Jaynes–Cummings–Hubbard model on the body-centred cubic lattice at filling 1

Each site of the infinite body-centred cubic lattice holds any number of photons a, and one two-level atom with lowering operator σ, so that n = a†a + σ†σ counts excitations. A site has 8 neighbours.
H = −Σ_⟨ij⟩ K_ij + Σ u_i, with K_ij = a_i†a_j + h.c. and u = 10σ†σ − 20(a†σ + σ†a).
Bound e, the lowest energy per site at mean density ⟨n⟩ = 1.

Bounds are rounded outwards (lower ones down, upper ones up), and the tail's coefficients down. Gaps come from the printed numbers.

Anderson's bound writes H as a sum of overlapping cluster Hamiltonians h, each at least its lowest level. A chemical potential handles the density: replacing u by v = u + 17n shifts e by 17. Each h conserves N = Σ n, so small N can be diagonalized (levels at or near the minimum are rounded down, to certified floors). For the tail of large N, h is bounded by a sum of one-site floors, since ±K_ij ≤ n_i + n_j, and a tangent to the lower polariton, 5 − √(25 + 400n), gives u ≥ −2601/244 − (400/61)n.
A bond has h = −K₁₂ + (1/8)(v₁ + v₂). On |σ, σ⟩, |a, σ⟩, |a, a⟩, |aσ, 0⟩, |a², 0⟩ (symmetrized) it is [27/4, −(5/2)√2, 0, 0, 0; −(5/2)√2, 11/2, −(5/2)√2, −1, 0; 0, −(5/2)√2, 17/4, 0, −2; 0, −1, 0, 11/2, −(5/2)√2; 0, 0, −2, −(5/2)√2, 17/4]. For N = 0…6 the lowest levels are 0, −0.491, −0.7116, −0.664, −0.46, −0.153, 0.229. For whole n the floor is (149/488)n − 1.3325 ≥ 0.3n − 1.3325 on each end, so h ≥ 0.3N − 2.665, which is at least −0.565 from N = 7 on. So e ≥ −17 + 4 × (−0.7116) ≥ −19.847.

Trial states bound e from above. The best Gutzwiller product of one-site states that was found has probabilities P(0), P(1), … ≈ 0.276, 0.494, 0.190, 0.036, 0.004, <0.001, … with |⟨a⟩| = 0.86 and |⟨σ⟩| = 0.40. From its unrounded amplitudes, on-site energy −13.2787 and hopping −5.8961 give e ≤ −19.174. Products of clusters of 2 sites, holding 1/8 of the bonds, give −19.177. Those of 3 sites, holding 1/6 of the bonds, give −19.177.

In the table, a cluster's bonds first have equal weights within a class, each with its share of its ends. Then each u, n and bond gets its own weight. The chemical potential is optimized for every entry. Sectors up to the listed N are certified one by one, on symmetric states, which hold the lowest level by Perron–Frobenius. Gaps from the reweighted bounds to −19.177 are relative to T = 5.89, the size of the hopping energy in the cluster product.
clusters | sites | N ≤ | states in the largest sector | e ≥ (equal) | e ≥ (reweighted) | gap | seconds
bonds | 2 | 18 | 37 | −19.847 | −19.847 | 11% | 0.05
pairs of adjacent bonds | 3 | 11 | 254 | −19.599 | −19.594 | 7.1% | 0.3
4-rings | 4, 4 | 14 | 1033 | −19.488 | −19.488 | 5.3% | 0.7

For the 4-rings, leaving the weights of n, of u or of the bonds unoptimized gives −19.488, −19.488 or −19.488. With all weights free, also making equivalent sites agree on every P(n) up to n = 4 adds nothing visible. Thus −19.488 ≤ e ≤ −19.177.

With the hopping scaled by s, using reweighted 4-rings:
s | e ≥ | Gutzwiller e ≤
1/4 | −15.900 | −15.628
1/2 | −16.804 | −16.465
3/4 | −18.073 | −17.746
5/4 | −20.981 | −20.681
3/2 | −22.524 | −22.241
2 | −25.720 | −25.469
As e is concave in s, the true hopping energy at s = 1 is at least (−25.72 + 19.177)/1 = −6.543 and at most (−19.177 + 16.804)/0.5 = −4.746.